A one-dimensional cluster A₂B with contact forces

The real line holds two bosons A of mass 1 and one particle B of mass 1. H = Σpᵢ²/2mᵢ + Σgᵢⱼδ(xᵢ − xⱼ) over three pairs (ħ = 1), where g(AA) = −3 and g(AB) = −2. Is A₂B stable, and where is the bottom E of its spectrum?

Decimal bounds, including those on the margin of stability, are rounded outwards (lower ones down, upper ones up). Percentages come from the printed bounds.

A pair of reduced mass μ has the cusp exp(−κ|x|), with κ = −μg: κ(AA) = 3 × 1/2 = 3/2 and κ(AB) = 2 × 1/2 = 1. So A₂ is bound at −½ × 3/2 × 3 = −9/4 and AB is bound at −½ × 1 × 2 = −1.

Hall–Post: the internal kinetic energy is the sum of the pairs' relative ones with weights (mᵢ + mⱼ)/3, and each weight divides that pair's energy. That gives E ≥ −(9/4)/(2/3) − 2 × 1/(2/3) = −51/8 = −6.3750.

Barta: E is at least the least Hψ/ψ of any positive ψ. The product ψ of the three cusps cancels every δ, and decays in each gap at the rate a = Σκ of the pairs spanning it. With vᵢ = −∂ᵢ ln ψ/mᵢ, the two orderings up to reflection have
ordering | a | v | Hψ/ψ = −Σ½mv² | probability
AAB | 5/2, 2 | −5/2, 1/2, 2 | −25/8 − 1/8 − 2 = −21/4 | 5/7
ABA | 5/2, 5/2 | −5/2, 0, 5/2 | −25/8 − 25/8 = −25/4 | 2/7
The least value, in ABA, proves E ≥ −25/4 = −6.2500. The probabilities go as 1/Πa, halved for ABA with no separate mirror image, and averaging gives E ≤ −155/28 ≤ −5.5357.

The v need not be a gradient. Squaring ∂ᵢ + mᵢvᵢ proves E ≥ −max Σ½mv² whenever the separation speeds of two neighbours, before and after their exchange, add up to at least −2g: 6 for AA and 4 for AB. The optimum rounds to this, with v reversed and negated in mirror images.
ordering | v | Σ½mv²
AAB | −2.55, 0.45, 2.09 | 5.53655
ABA | −2.36, 0, 2.36 | 5.5696
In AAB, for instance, AA has 2 × 3 = 6 and AB has 1.64 + 2.36 = 4 with ABA. Hence E ≥ −5.5696.

For an upper bound, let the rate in a gap depend freely on the two groups that it separates: a = 2.5 for A–AB and 2.1 for B–A₂.
ordering | probability | v | Σ½mv² | contacts Σga
AAB | 0.7042 | −2.5, 0.4, 2.1 | 5.410 | −7.5 − 4.2 = −11.7
ABA | 0.2958 | −2.5, 0, 2.5 | 6.250 | −5 − 5 = −10
The unrounded entries give E ≤ −5.5387, and sums of 3, 8 and 24 such functions, with identical particles told apart and then symmetrized, give −5.5407, −5.5422 and −5.5423 (0.33 s).

Against E ≤ −5.5423, relative gaps are 15% for Hall–Post, 13% for Barta and 0.081% for the unrounded v, whose bound is −5.5468 (3 ms). Uncertified, the optimum's multipliers (and the trial state) give probability 0.692 (0.701) to AAB and 0.308 (0.299) to ABA, while ⟨δ⟩ is 1.76 (1.76) for AA and 1.45 (1.45) for AB.

Thresholds are −9/4 for B + A₂ and −1 for A + AB. So A₂B is stable, by at least 3.2923 and at most 3.2968, against B + A₂.